An electron in a layer with a Coulomb-like wall potential and an electric field: local-energy bounds

In effective atomic units, H = −½ d²/dz² − 1/z − z acts in the 1D continuum region 0 < z < 3, with ψ = 0 on both walls. The electric force is 1, towards the right wall. Bound E, the second level, from both sides.

Bounds, including intermediate ones, are rounded outwards (lower ones down, upper ones up). Gaps and shortfalls come from the printed numbers.

The term −z is at least −3. Removing the wall at z = 3 lowers every level, to the Coulomb level n = 2, so E ≥ −1²/(2·2²) − 3 = −3.125. A share 0.48 of the kinetic energy holds −1/z above its level n = 1, −0.5/0.48. The other 0.52 sees the empty cavity, whose second level exceeds 2.193, so E ≥ 0.52·2.193 − 0.5/0.48 − 3 ≥ −2.902. The tangent 1/z ≤ (1/8)/z² + 2 turns the empty cavity's Bessel order 1/2 into 0. That function's second positive zero exceeds 5.52, so E ≥ 5.52²/18 − 2 − 3 ≥ −3.308.

Put z = 3x and write ψ = f(x). On 0 < x < 1,
  Hf = [−x f″ − (6 + 54x²)f]/(18x).
The boundary conditions are f(0) = 0 and f(1) = 0. Any such f with one simple node and a bounded local energy e = Hf/f is the second eigenfunction of H − e, with eigenvalue 0, so E lies between the extremes of e. The node is put at x = 1/2. For e to stay finite, f needs f″(0) = −6f′(0), f″(1) = 0 and f″(1/2) = 0.

The simplest choice is f = 3x − 9x² + 9x³ − 13x⁴ + 18x⁵ − 8x⁶ = x(1 − x)(1 − 2x)(3 + 3x² − 4x³). Then e = (−10x + 4x² − 27x³ + 36x⁴)/(9 + 9x² − 12x³), which is least near x = 0.67 and greatest at x = 1, so −0.62 ≤ E ≤ 0.5.

Degree 7 allows:
  f = x(1 − x)(1 − 2x)(3 + 7x² − 12x³ + 4x⁴) = 3x − 9x² + 13x³ − 33x⁴ + 54x⁵ − 36x⁶ + 8x⁷,
  f′ = 3 − 18x + 39x² − 132x³ + 270x⁴ − 216x⁵ + 56x⁶,
  f″ = −18 + 78x − 396x² + 1080x³ − 1080x⁴ + 336x⁵,
  18x·Hf = −24x² + 156x³ − 396x⁴ + 54x⁵ + 1662x⁶ − 2964x⁷ + 1944x⁸ − 432x⁹,
  e = (−4 + 14x − 16x² − 67x³ + 108x⁴ − 36x⁵)/(9 + 21x² − 36x³ + 12x⁴).
Expand both polynomials in x^j(1 − x)^(5 − j):
j | numerator | denominator | ratio
0 | −4 | 9 | −0.444
1 | −6 | 45 | −0.133
2 | 0 | 111 | 0.000
3 | −71 | 117 | −0.607
4 | −38 | 48 | −0.792
5 | −1 | 6 | −0.167
The denominators are positive, so f has no other zero and e is a weighted mean of the ratios. Rows 4 and 2 prove −0.792 ≤ E ≤ 0.000. Subdivision sharpens that to −0.551 ≤ E ≤ −0.166, with e least near x = 0.79.

The next level is Δ ≈ 2.60 higher. Polynomials that share a numerical solution's node, near x = 0.5181, are fitted to flatten e about its energy. Checked exactly, they give:
degree | lower | upper | gap/Δ | seconds
8 | −0.399 | −0.324 | 0.029 | 0.02
10 | −0.3716 | −0.3630 | 0.0033 | 0.03
12 | −0.36793 | −0.36750 | 1.7e-4 | 0.02
14 | −0.3677267 | −0.3677234 | 1.3e-6 | 0.03
17 | −0.367725044 | −0.367725018 | 1.0e-8 | 0.05

At E ≈ −0.3677 the eigenfunction's series begins x − 3x² + 4.10x³ − 8.21x⁴ + 11.9x⁵, and f/3 begins x − 3x² + 4.33x³ − 11x⁴ + 18x⁵. The printed f of degree 7 has ⟨z⟩ ≈ 1.433, against 1.377 for the eigenfunction (both uncertified). Its bounds are 0.15 Δ apart, while its mean energy is only 0.0023 Δ below E (from unrounded values). With the node held at 1/2, the fit of degree 17 gives only −0.58 ≤ E ≤ −0.20, a gap of 0.15 Δ. The comparison bounds fall short of the best upper bound by 1.1 Δ (free atom), 0.97 Δ (shared kinetic energy) and 1.1 Δ (inverse-square tangent).

Local-energy bounds on the same level with ∂ψ/∂z = −σψ at z = 3:
σ | lower | upper
0 | −1.2153 | −1.2152
0.3 | −1.1528 | −1.1527
3 | −0.7559 | −0.7558
∞ (ψ = 0) | −0.3678 | −0.3677